Temple and Lehmann bounds for a sum of two powers in two dimensions, |m| = 1

In the continuum in two dimensions, H = −∇² + V(r) (ħ = 1, mass ½), with V(r) = r − 1/r^(3/2). Bound the lowest level E with |m| = 1, using N-term polynomials in r times r^(3/2) e^(−1.25r) or in r² times r^(3/2) e^(−0.35r²) as reduced radial functions. Errors are relative to the kinetic energy.

Bounds are rounded outwards (lower ones down, upper ones up), and Temple's parameter ρ is rounded down. Errors and the gap come from the printed numbers.

Temple's bound, E ≥ ⟨H⟩ − σ²/(ρ − ⟨H⟩) with σ² = ⟨H²⟩ − ⟨H⟩², follows from (H − E)(H − ρ) ≥ 0. It needs a ρ above ⟨H⟩ and no higher than the rest of this sector's spectrum. Interval arithmetic shows V + 0.75/r² ≥ 5.686 + 0.00726624/sinh²(0.29r) − 5.56510725 sech²(0.29r). That Pöschl–Teller potential, a constant plus α²s(s − 1)/sinh²(αr) − α²b(b + 1) sech²(αr) with α = 0.29, s = 1.08 and b = 7.65, adds −α²(b − s − 2n)² to that constant for n nodes. It therefore has its second level at 5.686 − (0.29·4.57)² ≈ 3.930, so take ρ = 3.92. For reference, node counting gives 2.2327429 < E < 2.2327430, with a kinetic energy near 1.38. The tables give the N-term Ritz upper bound, that state's variance and Temple bound, and Lehmann's lower bound. Brackets give errors from the middle of the node count's interval.

For u = r^(3/2) e^(−1.25r), Hu/u = −1/r^(3/2) + 3.75/r − 1.5625 + r. ⟨1/r^(3/2)⟩ = 5√10 √π/32 ≈ 0.875780, ⟨1/r⟩ = 5/6 ≈ 0.833333 and ⟨r⟩ = 8/5 = 1.6, so ⟨H⟩ ≈ 2.28672. The square is 1/r³ − 7.5/r^(5/2) + 14.0625/r² + 3.125/r^(3/2) − 11.71875/r − 2/√r + 9.94140625 − 3.125r + r², so ⟨H²⟩ ≈ 2.60417 − 10.94725 + 14.64844 + 2.73681 − 9.76563 − 1.75156 + 9.94141 − 5.00000 + 3.20000 ≈ 5.66639 and σ² ≈ 0.43730. Temple subtracts 0.43730/1.6333 ≈ 0.2677.
With u normalized and ru added, the matrices of 1, H and H² are S ≈ [[1, 1.6], [1.6, 3.2]], H ≈ [[2.28672, 3.57422], [3.57422, 8.45391]] and G ≈ [[5.66639, 7.6274], [7.6274, 25.5874]]. From the unrounded entries, Ritz's equation is λ² − 6.77173λ + 10.2448 ≈ 0. Lehmann's bound, the best Temple bound in the span, is the root below ρ of det(G − ρH − λ(H − ρS)), here λ² − 14.4225λ + 26.5105 ≈ 0.
N | Ritz | its σ² | its Temple bound | Lehmann
1 | 2.287 (3.9%) | 0.437 | 2.01 (16%) | 2.01 (16%)
2 | 2.282 (3.6%) | 0.332 | 2.07 (12%) | 2.162 (5.1%)
3 | 2.2373 (0.33%) | 0.152 | 2.146 (6.3%) | 2.167 (4.8%)
4 | 2.2359 (0.23%) | 0.195 | 2.12 (8.2%) | 2.195 (2.7%)
6 | 2.23297 (0.016%) | 0.0700 | 2.191 (3.0%) | 2.207 (1.9%)
8 | 2.232791 (0.0035%) | 0.0549 | 2.200 (2.4%) | 2.209 (1.7%)
At N = 8 (0.1 s), the Ritz state's innermost 1% of probability carries over 99% of σ², and its outermost 1% carries under 1%. The node count's ρ = 4.04 would take Lehmann's bound to 2.2257 (0.51%).

For u = r^(3/2) e^(−0.35r²), Hu/u = −1/r^(3/2) + 2.8 + r − 0.49r². ⟨1/r^(3/2)⟩ ≈ 0.6936567, ⟨r⟩ = 3√70 √π/28 ≈ 1.588866 and ⟨r²⟩ = 20/7 ≈ 2.857143, so ⟨H⟩ ≈ 2.295209. The square is 1/r³ − 5.6/r^(3/2) − 2/√r + 7.84 + 0.98√r + 5.6r − 1.744r² − 0.98r³ + 0.2401r⁴, so ⟨H²⟩ ≈ 1.03806 − 3.88448 − 1.68132 + 7.84000 + 1.21390 + 8.89765 − 4.98286 − 5.56103 + 2.94000 ≈ 5.81992 and σ² ≈ 0.55194. Temple subtracts 0.55194/1.6248 ≈ 0.3397.
Adding r²u gives S ≈ [[1, 2.85714], [2.85714, 12.2449]], H ≈ [[2.29521, 6.43585], [6.43585, 35.8197]] and G ≈ [[5.81992, 14.9792], [14.9792, 120.622]]. From the unrounded entries, Ritz's equation is λ² − 6.65127λ + 9.99444 ≈ 0. Lehmann's is λ² − 9.22068λ + 14.5066 ≈ 0.
N | Ritz | its σ² | its Temple bound | Lehmann
1 | 2.296 (4.6%) | 0.552 | 1.95 (20%) | 1.95 (20%)
2 | 2.294 (4.4%) | 0.525 | 1.97 (19%) | 2.01 (16%)
3 | 2.254 (1.5%) | 0.431 | 1.99 (18%) | 2.10 (9.6%)
4 | 2.251 (1.3%) | 0.432 | 1.99 (18%) | 2.12 (8.2%)
6 | 2.244 (0.82%) | 0.402 | 2.00 (17%) | 2.151 (5.9%)
8 | 2.2399 (0.52%) | 0.381 | 2.01 (16%) | 2.155 (5.6%)
At N = 8 (0.1 s), the Ritz state's innermost 1% of probability carries 88% of σ², and its outermost 1% carries 1%.

With ρ = 3.92, the tables give at best 2.209 ≤ E ≤ 2.232791, a gap of 1.7%.